# Superexchange as a rigorous lower bound: 3 electrons in 4 orbitals of the radical B[C](C)F with its C2–C3 bond stretched to 2.10 Å

The radical C₂H₅BF (SMILES B[C](C)F, with its heavy atoms numbered from the left), with its C2–C3 bond stretched from 1.48 to 2.10 Å. Bond lengths in Å: B–C2 1.51. We keep 3 electrons in 4 atom-centred combinations of ROHF/6-31G* orbitals of the doublet, and freeze the other 28. They are 1 = sp(C2→C3), 2 = sp(C3→C2), 3 = p(B), 4 = p(C2). Only the Coulomb integrals (pp|qq) and the larger exchange integrals (pq|pq) are kept, and the mean field of the others is included in h.

H = Σ h_pq E_pq + ½ Σ (pq|rs) (E_pq E_rs − δ_qr E_ps), where E_pq = a†_p↑ a_q↑ + a†_p↓ a_q↓. It is defined by these rounded integrals, in millihartree, with h_pq = h_qp and (pq|rs) = (qp|rs) = (rs|pq). Any others are zero.
h11 = −1356, h22 = −1046, h33 = −623, h44 = −1152, h12 = −185, h34 = −119
(11|11) = 714, (11|22) = 363, (11|33) = 270, (11|44) = 558, (22|22) = 650, (22|33) = 174, (22|44) = 278, (33|33) = 490, (33|44) = 294, (44|44) = 591
(14|14) = 53

Proved bounds are rounded outwards, and the gaps between them come from the printed numbers. Means, estimates and other approximate numbers below are rounded one at a time, so a list of them can miss its exact total in the last digit, and one that shows as zero may just be small. The bounds and gains that are used to compare choices come from unrounded coefficients, so a proof with rounded ones can differ from them. Choices that are combined are tuned again together, so their gains do not simply add.

The aim is to bound the lowest energy E of 3 electrons from below, starting from the limit of weak hopping. Write n_p = E_pp, T_pq = E_pq + E_qp and S_p for the spin in orbital p, with numbers in place of subscripts, as in T12.

## Charges, spins and hops

An exchange integral K = (pq|pq) contributes −2K S_p·S_q − ½ K n_p n_q, and also moves a pair between the occupations (n_p, n_q) = (2, 0) and (0, 2) with the amplitude K. Adding K to the energy of each of those two makes that pair hopping a square. Dropping these squares leaves
H ≥ D − 185 T12 − 119 T34 − 106 S1·S4,
where D depends only on the occupations. It is Σ h_pp n_p, plus (pp|pp) for each doubly occupied orbital, plus ((pp|qq) − ½ K) n_p n_q for each p < q, less K where they hold (2, 0) or (0, 2).

Writing the occupations of orbitals 1 to 4 in a row, D is lowest for 1101, where it is −2381.5. If the hops t T_pq between two singly occupied orbitals lead to occupations that are higher by Δ and Δ′, second-order perturbation theory lowers their singlet by J ≈ 2t²/Δ + 2t²/Δ′. That is Anderson's superexchange, which is an estimate and not a bound.

| hop | t | rise in D | estimated J |
| --- | --- | --- | --- |
| T12 | −185 | 294.5 (to 2001), 343.5 (to 0201) | 431.7 |
| T34 | −119 | 163.5 (to 1110) | none |

## A trial state

H is small enough to diagonalize numerically, so we use the ground state to choose the total spin and up to six ways to pair the spins. Start from a spin state Φ with the occupations 1101, creating the electrons in the order of their orbitals. A bracket [pq] means that the spins of p and q are ↑↓ − ↓↑, and any other lone spin is up. Then mix in the hops, with amplitudes that are tuned between 0 and twice the estimate −t/Δ, and rounded:
Φ = 5[12] − [14]
X = 0.43 E12 + 0.34 E21 + 0.63 E34
ψ = (1 + X + X²/2) Φ
Summing exactly over its determinants gives, for the main couplings and hops,
⟨S1·S2⟩ ≈ −0.52, ⟨S1·S4⟩ ≈ 0.07
⟨T12⟩ ≈ 1.76, ⟨T34⟩ ≈ 0.82
The hops contribute −423.19 to its energy and the rest of H −2266.63, both rounded up, so E ≤ −2689.8.

## Completing the square on each hop

When orbitals p and q hold two electrons, T_pq connects only their singlet |s⟩ to |20⟩ and |02⟩, each with the amplitude √2. For any α, α′ > 0 take the vectors x = α|20⟩ + √2 t|s⟩ and y = α′|02⟩ + √2 t|s⟩. The nonnegative operator xx†/α + yy†/α′ is then that part of t T_pq, plus α|20⟩⟨20| + α′|02⟩⟨02| + J|s⟩⟨s|. When they hold one or three electrons, T_pq has the eigenvalues ±1, so t T_pq + |t| ≥ 0. Altogether,
t T_pq ≥ −F(n_p, n_q) − J |s⟩⟨s|, with J = 2t²/α + 2t²/α′,
where F(2, 0) = α, F(0, 2) = α′, F = |t| when n_p + n_q is odd, and F = 0 otherwise. On singly occupied orbitals |s⟩⟨s| = ¼ − S_p·S_q.

A larger α gives a smaller J, but it is taken from the energy of the ionic occupations, which mustn't sink below the rest. So α can be about Δ, less |t| for each other hop that the transfer leaves with an odd number of electrons, plus the spin energy that the transfer destroys. Occupations with two transfers limit the sum of two α, and at a fixed sum, Σ t²/α is least with each α in proportion to |t|. These values were tuned numerically, and each J is rounded up. To allow for rounding, the tuning for a proof keeps 1.5 millihartree to spare on all the occupations but those of Φ.

| hop | Σ of the sizes of the other hops at its ends | α | α′ | J |
| --- | --- | --- | --- | --- |
| T12 | 0 | 402 | 627 | 279.5 |
| T34 | 0 | 168 | 168 | 337.2 |

A hop that has an odd number of electrons in 1101 itself would lose a whole |t| there. But its two values of F need only have a product of at least t², so move most of the cost to the other side:
T34: F(1, 0) = 199 and F(0, 1) = 71.2

Now H is at least D − Σ F plus spin terms. These are −J/4 for each hop whose orbitals are both singly occupied, and the Heisenberg model
279.5 S1·S2 − 106 S1·S4 + 337.2 S3·S4

## Bounding the spins

In 1101 only orbitals 1, 2 and 4 have spins, so concentrate on the couplings among those, and bound each of the others by itself. Each S_p·S_q lies between −¾ and ¼, which gives about −236.1. But a spin can't satisfy all its couplings at once, so split the model into clusters and bound each whole. Three spins with the couplings a, b and c have their lowest doublet at −(a + b + c)/4 − ½ √(a² + b² + c² − ab − bc − ca), because adding (a + b + c)/4 leaves an operator whose square is constant on doublets.

- 279.5 S1·S2 − 106 S1·S4 has a, b, c = 279.5, −106, 0, so the lowest doublet is near −215.8 and the state with all spins up near 43.4. It is at least −215.9.

With −J/4 for each hop between lone spins, summed and rounded down, the spin terms in 1101 are at least −215.9 − 69.9 = −285.8.

## Checking the occupations

An empty or doubly occupied orbital has no spin, so it drops out of its clusters, and what is left of each is bounded in the same way, rounding down. What remains is a classical problem: to find the lowest total among the 16 ways to occupy the orbitals. The closest contenders are these.

| occupations | D − D(1101) | Σ F | spin terms, at least | total |
| --- | --- | --- | --- | --- |
| 1101 | 0 | 71.2 | −285.8 | −357 |
| 1110 | 163.5 | 199 | −279.6 | −315.1 |
| 2010 | 247.5 | 601 | 0 | −353.5 |
| 0201 | 343.5 | 698.2 | 0 | −354.7 |

The other 12 have totals of at least −227.5. Hence E ≥ −2381.5 − 357 = −2738.5.

The lower bound is at most 48.7 below the upper bound. Evaluating each nonnegative part in ψ shows where that slack lies.

| part | slack |
| --- | --- |
| the squares for T12 | 8.6 |
| the squares for T34 | 1.4 |
| the squares for pair hopping | 2.6 |
| the bounds on the spin terms | 1.5 |
| occupations whose total isn't the lowest | 34.5 |
| rounding of the total and of the rows above | 0.1 |

## Letting α depend on the other orbitals

A transfer can cost much less once other electrons have moved, and a single α has to respect the cheapest case. The least rise in D for each of the main hops between lone spins, first from 1101 and then from any occupations with one electron at each of its ends, is: T12, 294.5 and 84.

The other orbitals' occupations commute with T_pq, so its squares may depend on them. When they differ from those in 1101, use other values β and β′ in place of α and α′. The singlet then costs 2t²/β + 2t²/β′, and any excess over J, rounded up, becomes F(1, 1).

With everything optimized again and nothing rounded, the bound would be about −2737.2 without any β. From there, using β for one hop would gain (computed, not proved): T12, 37.7. Do it for T12.

| hop | α | α′ | J | β, β′ and F(1, 1) |
| --- | --- | --- | --- | --- |
| T12 | 542 | 591 | 242.2 | 361, 778, 35.4 |
| T34 | 167 | 167 | 339.2 | none |

T34: F(1, 0) = 203 and F(0, 1) = 69.8

The clusters become
- 242.2 S1·S2 − 106 S1·S4 has a, b, c = 242.2, −106, 0, so the lowest doublet is near −188.6 and the state with all spins up near 34.1. It is at least −188.7.

With −J/4 for each hop between lone spins, summed and rounded down, the spin terms in 1101 are at least −188.7 − 60.6 = −249.3.

| occupations | D − D(1101) | Σ F | spin terms, at least | total |
| --- | --- | --- | --- | --- |
| 1101 | 0 | 69.8 | −249.3 | −319.1 |
| 1110 | 163.5 | 238.4 | −242.3 | −317.2 |
| 2010 | 247.5 | 564 | 0 | −316.5 |
| 2001 | 294.5 | 611.8 | 0 | −317.3 |
| 0201 | 343.5 | 660.8 | 0 | −317.3 |
| 0210 | 664.5 | 981 | 0 | −316.5 |

The other 10 have totals of at least −226.5. Hence E ≥ −2381.5 − 319.1 = −2700.6.

The lower bound is at most 10.8 below the upper bound. Evaluating each nonnegative part in ψ shows where that slack lies.

| part | slack |
| --- | --- |
| the squares for T12 | 4.8 |
| the squares for T34 | 1.2 |
| the squares for pair hopping | 2.6 |
| the bounds on the spin terms | 1.3 |
| occupations whose total isn't the lowest | 0.8 |
| rounding of the total and of the rows above | 0.1 |

## Result

So −2700.6 ≤ E ≤ −2689.8 is proved for this Hamiltonian. The window is 10.8 millihartree wide. Diagonalizing in floating point gives E ≈ −2694.6, which isn't part of the proof.

# The same method for one C–C π bond and one C–C σ bond of 1,4-pentadiene with its C3–C4 bond stretched to 3.15 Å

1,4-pentadiene (C₅H₈, SMILES C=CCC=C, with its heavy atoms numbered from the left), with its C3–C4 bond stretched from 1.50 to 3.15 Å. Bond lengths in Å: C4–C5 1.32. We keep 4 electrons in 4 atom-centred combinations of RHF/6-31G orbitals, and freeze the other 34. They are 1 = p(C4), 2 = p(C5), 3 = sp(C3→C4), 4 = sp(C4→C3). Only the Coulomb integrals (pp|qq) and the larger exchange integrals (pq|pq) are kept, and the mean field of the others is included in h.

H = Σ h_pq E_pq + ½ Σ (pq|rs) (E_pq E_rs − δ_qr E_ps), where E_pq = a†_p↑ a_q↑ + a†_p↓ a_q↓. It is defined by these rounded integrals, in units of 10 millihartree, with h_pq = h_qp and (pq|rs) = (qp|rs) = (rs|pq). Any others are zero.
h11 = −140, h22 = −116, h33 = −93, h44 = −144, h12 = −15, h34 = −7
(11|11) = 62, (11|22) = 33, (11|33) = 19, (11|44) = 52, (22|22) = 61, (22|33) = 15, (22|44) = 29, (33|33) = 55, (33|44) = 23, (44|44) = 58
(14|14) = 4

The aim is to bound the lowest energy E of 4 electrons from below, starting from the limit of weak hopping.

## Charges, spins and hops

An exchange integral K = (pq|pq) contributes −2K S_p·S_q − ½ K n_p n_q, and also moves a pair between the occupations (n_p, n_q) = (2, 0) and (0, 2) with the amplitude K. Adding K to the energy of each of those two makes that pair hopping a square. Dropping these squares leaves
H ≥ D − 15 T12 − 7 T34 − 8 S1·S4,
where D depends only on the occupations. It is Σ h_pp n_p, plus (pp|pp) for each doubly occupied orbital, plus ((pp|qq) − ½ K) n_p n_q for each p < q, less K where they hold (2, 0) or (0, 2).

Writing the occupations of orbitals 1 to 4 in a row, D is lowest for 1111, where it is −324.

| hop | t | rise in D | estimated J |
| --- | --- | --- | --- |
| T12 | −15 | 30 (to 2011), 27 (to 0211) | 31.67 |
| T34 | −7 | 38 (to 1120), 29 (to 1102) | 5.96 |

## A trial state

H is small enough to diagonalize numerically, so we use the ground state to choose the total spin and up to six ways to pair the spins. Start from a spin state Φ with the occupations 1111, creating the electrons in the order of their orbitals. A bracket [pq] means that the spins of p and q are ↑↓ − ↓↑. Then mix in the hops, with amplitudes that are tuned between 0 and twice the estimate −t/Δ, and rounded:
Φ = 5[12][34] + [13][24]
X = 0.38 E12 + 0.42 E21 + 0.19 E34 + 0.24 E43
ψ = (1 + X + X²/2) Φ
Summing exactly over its determinants gives, for the main couplings and hops,
⟨S1·S2⟩ ≈ −0.55, ⟨S1·S4⟩ ≈ 0.06, ⟨S3·S4⟩ ≈ −0.66
⟨T12⟩ ≈ 1.73, ⟨T34⟩ ≈ 1.19
The hops contribute −34.219 to its energy and the rest of H −313.842, both rounded up, so E ≤ −348.06.

## Completing the square on each hop

These values were tuned numerically, and each J is rounded up.

| hop | Σ of the sizes of the other hops at its ends | α | α′ | J |
| --- | --- | --- | --- | --- |
| T12 | 0 | 49 | 43 | 19.65 |
| T34 | 0 | 25 | 20 | 8.82 |

Now H is at least D − Σ F plus spin terms. These are −J/4 for each hop whose orbitals are both singly occupied, and the Heisenberg model
19.65 S1·S2 − 8 S1·S4 + 8.82 S3·S4

## Bounding the spins

Each S_p·S_q lies between −¾ and ¼, which gives about −23.35. But a spin can't satisfy all its couplings at once, so split the model into clusters and bound each whole. The formula for three spins also gives the lowest singlet of four spins, with a, b, c = J12 + J34, J13 + J24, J14 + J23 in terms of their couplings. Every level of four spins that isn't a singlet appears among the four states with one spin down.

- 19.65 S1·S2 − 8 S1·S4 + 8.82 S3·S4 has a, b, c = 28.47, 0, −8, so the lowest singlet is near −21.72, the lowest state with one spin down near −13.14 and the state with all spins up near 5.12. It is at least −21.72.

With −J/4 for each hop between lone spins, summed and rounded down, the spin terms in 1111 are at least −21.72 − 7.12 = −28.84.

## Checking the occupations

What remains is a classical problem: to find the lowest total among the 19 ways to occupy the orbitals. The closest contenders are these.

| occupations | D − D(1111) | Σ F | spin terms, at least | total |
| --- | --- | --- | --- | --- |
| 1111 | 0 | 0 | −28.84 | −28.84 |
| 2011 | 30 | 49 | −8.83 | −27.83 |
| 0202 | 35 | 63 | 0 | −28 |
| 2020 | 47 | 74 | 0 | −27 |

The other 15 have totals of at least −24.83. Hence E ≥ −324 − 28.84 = −352.84.

The lower bound is at most 4.78 below the upper bound.

| part | slack |
| --- | --- |
| the squares for T12 | 0.30 |
| the squares for T34 | 1.77 |
| the squares for pair hopping | 0.08 |
| the bounds on the spin terms | 0.01 |
| occupations whose total isn't the lowest | 2.62 |

## Letting α depend on the other orbitals

The least rise in D for each of the main hops between lone spins, first from 1111 and then from any occupations with one electron at each of its ends, is: T12, 27 and 6; T34, 29 and 8.

The other orbitals' occupations commute with T_pq, so its squares may depend on them. When they differ from those in 1111, use other values β and β′ in place of α and α′.

With everything optimized again and nothing rounded, the bound would be about −352.47 without any β. From there, using β for one hop would gain (computed, not proved): T12, 3.04; T34, 2.85. Doing it for all of these would gain 3.14. A hop can help with others though not alone, so start from all of them, and leave out each in turn, smallest gain first, if nine tenths of that total remains. Do it for T12.

| hop | α | α′ | J | β, β′ and F(1, 1) |
| --- | --- | --- | --- | --- |
| T12 | 49 | 46 | 18.97 | 35, 32, 7.95 |
| T34 | 36 | 27 | 6.36 | none |

The clusters become
- 18.97 S1·S2 − 8 S1·S4 + 6.36 S3·S4 has a, b, c = 25.33, 0, −8, so the lowest singlet is near −19.40, the lowest state with one spin down near −13.22 and the state with all spins up near 4.33. It is at least −19.41.

With −J/4 for each hop between lone spins, summed and rounded down, the spin terms in 1111 are at least −19.41 − 6.34 = −25.75.

| occupations | D − D(1111) | Σ F | spin terms, at least | total |
| --- | --- | --- | --- | --- |
| 1111 | 0 | 0 | −25.75 | −25.75 |
| 0112 | 0 | 22 | 0 | −22 |
| 0211 | 27 | 46 | −6.36 | −25.36 |
| 1102 | 29 | 34.95 | −18.98 | −24.93 |
| 2011 | 30 | 49 | −6.36 | −25.36 |
| 0202 | 35 | 59 | 0 | −24 |
| 1120 | 38 | 43.95 | −18.98 | −24.93 |
| 2020 | 47 | 71 | 0 | −24 |

The other 11 have totals of at least −10. Hence E ≥ −324 − 25.75 = −349.75.

The lower bound is at most 1.69 below the upper bound.

| part | slack |
| --- | --- |
| the squares for T12 | 0.16 |
| the squares for T34 | 0.47 |
| the squares for pair hopping | 0.08 |
| the bounds on the spin terms | 0.01 |
| occupations whose total isn't the lowest | 0.96 |
| rounding of the total and of the rows above | 0.01 |

## Result

So −349.75 ≤ E ≤ −348.06 is proved for this Hamiltonian. The window is 1.69 wide (about 17 millihartree). Diagonalizing in floating point gives E ≈ −348.52, which isn't part of the proof.

# The same method for two N–H σ bonds of chloramine with its N–H3 and N–H4 bonds stretched to 1.90 Å

Chloramine (ClH₂N, SMILES NCl), with its N–H3 and N–H4 bonds stretched from 1.02 to 1.90 Å. We keep 4 electrons in 4 atom-centred combinations of RHF/def2-SVP orbitals, and freeze the other 22. They are 1 = p(N→H3), 2 = s(H3), 3 = p(N→H4), 4 = s(H4). Only the Coulomb integrals (pp|qq) and the larger exchange integrals (pq|pq) are kept, and the mean field of the others is included in h.

H = Σ h_pq E_pq + ½ Σ (pq|rs) (E_pq E_rs − δ_qr E_ps), where E_pq = a†_p↑ a_q↑ + a†_p↓ a_q↓. It is defined by these rounded integrals, in units of 10 millihartree, with h_pq = h_qp and (pq|rs) = (qp|rs) = (rs|pq). Any others are zero.
h11 = −185, h22 = −126, h33 = −185, h44 = −126, h12 = −10, h13 = −4, h24 = −1, h34 = −10
(11|11) = 73, (11|22) = 31, (11|33) = 63, (11|44) = 26, (22|22) = 65, (22|33) = 26, (22|44) = 17, (33|33) = 73, (33|44) = 31, (44|44) = 65
(13|13) = 5

The aim is to bound the lowest energy E of 4 electrons from below, starting from the limit of weak hopping.

## Charges, spins and hops

An exchange integral K = (pq|pq) contributes −2K S_p·S_q − ½ K n_p n_q, and also moves a pair between the occupations (n_p, n_q) = (2, 0) and (0, 2) with the amplitude K. Adding K to the energy of each of those two makes that pair hopping a square. Dropping these squares leaves
H ≥ D − 10 T12 − 4 T13 − T24 − 10 T34 − 10 S1·S3,
where D depends only on the occupations. It is Σ h_pp n_p, plus (pp|pp) for each doubly occupied orbital, plus ((pp|qq) − ½ K) n_p n_q for each p < q, less K where they hold (2, 0) or (0, 2).

Writing the occupations of orbitals 1 to 4 in a row, D is lowest for 1111, where it is −430.5.

| hop | t | rise in D | estimated J |
| --- | --- | --- | --- |
| T12 | −10 | 26.5 (to 2011), 49.5 (to 0211) | 11.59 |
| T13 | −4 | 7.5 (to 2101), 7.5 (to 0121) | 8.53 |
| T24 | −1 | 48 (to 1210), 48 (to 1012) | 0.08 |
| T34 | −10 | 26.5 (to 1120), 49.5 (to 1102) | 11.59 |

## A trial state

H is small enough to diagonalize numerically, so we use the ground state to choose the total spin and up to six ways to pair the spins. Start from a spin state Φ with the occupations 1111, creating the electrons in the order of their orbitals. A bracket [pq] means that the spins of p and q are ↑↓ − ↓↑. Then mix in the hops, with amplitudes that are tuned between 0 and twice the estimate −t/Δ, and rounded:
Φ = 5[12][34] − [13][24]
X = 0.31 E12 + 0.2 E21 + 0.16 E13 + 0.16 E31 + 0.31 E34 + 0.2 E43
ψ = (1 + X + X²/2) Φ
Summing exactly over its determinants gives, for the main couplings and hops,
⟨S1·S2⟩ ≈ −0.61, ⟨S1·S3⟩ ≈ 0.08, ⟨S3·S4⟩ ≈ −0.61
⟨T12⟩ ≈ 1.39, ⟨T13⟩ ≈ 0.14, ⟨T34⟩ ≈ 1.39
The hops contribute −28.359 to its energy and the rest of H −420.699, both rounded up, so E ≤ −449.05.

## Completing the square on each hop

These values were tuned numerically, and each J is rounded up.

| hop | Σ of the sizes of the other hops at its ends | α | α′ | J |
| --- | --- | --- | --- | --- |
| T12 | 5 | 32 | 32 | 12.5 |
| T13 | 20 | 6.8 | 6.8 | 9.42 |
| T24 | 20 | 1.7 | 1.7 | 2.36 |
| T34 | 5 | 32 | 32 | 12.5 |

Now H is at least D − Σ F plus spin terms. These are −J/4 for each hop whose orbitals are both singly occupied, and the Heisenberg model
12.5 S1·S2 − 0.58 S1·S3 + 2.36 S2·S4 + 12.5 S3·S4

## Bounding the spins

Each S_p·S_q lies between −¾ and ¼, which gives about −20.67. But a spin can't satisfy all its couplings at once, so split the model into clusters and bound each whole.

- 12.5 S1·S2 − 0.58 S1·S3 + 2.36 S2·S4 + 12.5 S3·S4 has a, b, c = 25, 1.78, 0, so the lowest singlet is near −18.77, the lowest state with one spin down near −6.87 and the state with all spins up near 6.70. It is at least −18.78.

With −J/4 for each hop between lone spins, summed and rounded down, the spin terms in 1111 are at least −18.78 − 9.2 = −27.98.

## Checking the occupations

What remains is a classical problem: to find the lowest total among the 19 ways to occupy the orbitals. The closest contenders are these.

| occupations | D − D(1111) | Σ F | spin terms, at least | total |
| --- | --- | --- | --- | --- |
| 1111 | 0 | 0 | −27.98 | −27.98 |
| 2101 and one more with the same numbers | 7.5 | 26.8 | −2.36 | −21.66 |
| 2011 and one more with the same numbers | 26.5 | 37 | −12.51 | −23.01 |
| 2002 and one more with the same numbers | 45.5 | 72.5 | 0 | −27 |

The other 12 have totals of at least −0.01. Hence E ≥ −430.5 − 27.98 = −458.48.

The lower bound is at most 9.43 below the upper bound.

| part | slack |
| --- | --- |
| the squares for T12 | 1.38 |
| the squares for T13 | 1.48 |
| the squares for T24 | 0.59 |
| the squares for T34 | 1.38 |
| the squares for pair hopping | 0.12 |
| the bounds on the spin terms | 0.52 |
| occupations whose total isn't the lowest | 3.95 |
| rounding of the total and of the rows above | 0.01 |

## Letting α depend on the other orbitals

The least rise in D for each of the main hops between lone spins, first from 1111 and then from any occupations with one electron at each of its ends, is: T12, 26.5 and −4; T13, 7.5 and −2.5; T24, 48 and 38; T34, 26.5 and −4.

The other orbitals' occupations commute with T_pq, so its squares may depend on them. When they differ from those in 1111, use other values β and β′ in place of α and α′.

With everything optimized again and nothing rounded, the bound would be about −458.20 without any β. From there, using β for one hop would gain (computed, not proved): T12, 3.79; T13, 2.14; T24, 0.76; T34, 3.79. Doing it for all of these would gain 5.44. A hop can help with others though not alone, so start from all of them, and leave out each in turn, smallest gain first, if nine tenths of that total remains. Do it for T12, T13 and T34.

| hop | α | α′ | J | β, β′ and F(1, 1) |
| --- | --- | --- | --- | --- |
| T12 | 31 | 54 | 10.16 | 31, 31, 2.75 |
| T13 | 8.7 | 8.7 | 7.36 | 1.2, 1.2, 45.98 |
| T24 | 3.7 | 3.7 | 1.09 | none |
| T34 | 31 | 54 | 10.16 | 31, 31, 2.75 |

The clusters become
- 10.16 S1·S2 − 2.64 S1·S3 + 1.09 S2·S4 + 10.16 S3·S4 has a, b, c = 20.32, −1.55, 0, so the lowest singlet is near −15.26, the lowest state with one spin down near −5.47 and the state with all spins up near 4.69. It is at least −15.27.

With −J/4 for each hop between lone spins, summed and rounded down, the spin terms in 1111 are at least −15.27 − 7.2 = −22.47.

| occupations | D − D(1111) | Σ F | spin terms, at least | total |
| --- | --- | --- | --- | --- |
| 1111 | 0 | 0 | −22.47 | −22.47 |
| 2101 and one more with the same numbers | 7.5 | 28.7 | −1.1 | −22.3 |
| 2011 and one more with the same numbers | 26.5 | 38.75 | −10.16 | −22.41 |
| 2002 and one more with the same numbers | 45.5 | 66.9 | 0 | −21.4 |
| 1210 and one more with the same numbers | 48 | 69.68 | −2.5 | −24.18 |
| 1102 and one more with the same numbers | 49.5 | 61.75 | −10.16 | −22.41 |

The other 8 have totals of at least 6.5. Hence E ≥ −430.5 − 24.18 = −454.68.

The lower bound is at most 5.63 below the upper bound.

| part | slack |
| --- | --- |
| the squares for T12 | 0.45 |
| the squares for T13 | 1.21 |
| the squares for T24 | 0.49 |
| the squares for T34 | 0.45 |
| the squares for pair hopping | 0.12 |
| the bounds on the spin terms | 0.19 |
| occupations whose total isn't the lowest | 2.72 |

## Result

So −454.68 ≤ E ≤ −449.05 is proved for this Hamiltonian. The window is 5.63 wide (about 56 millihartree). Diagonalizing in floating point gives E ≈ −449.45, which isn't part of the proof.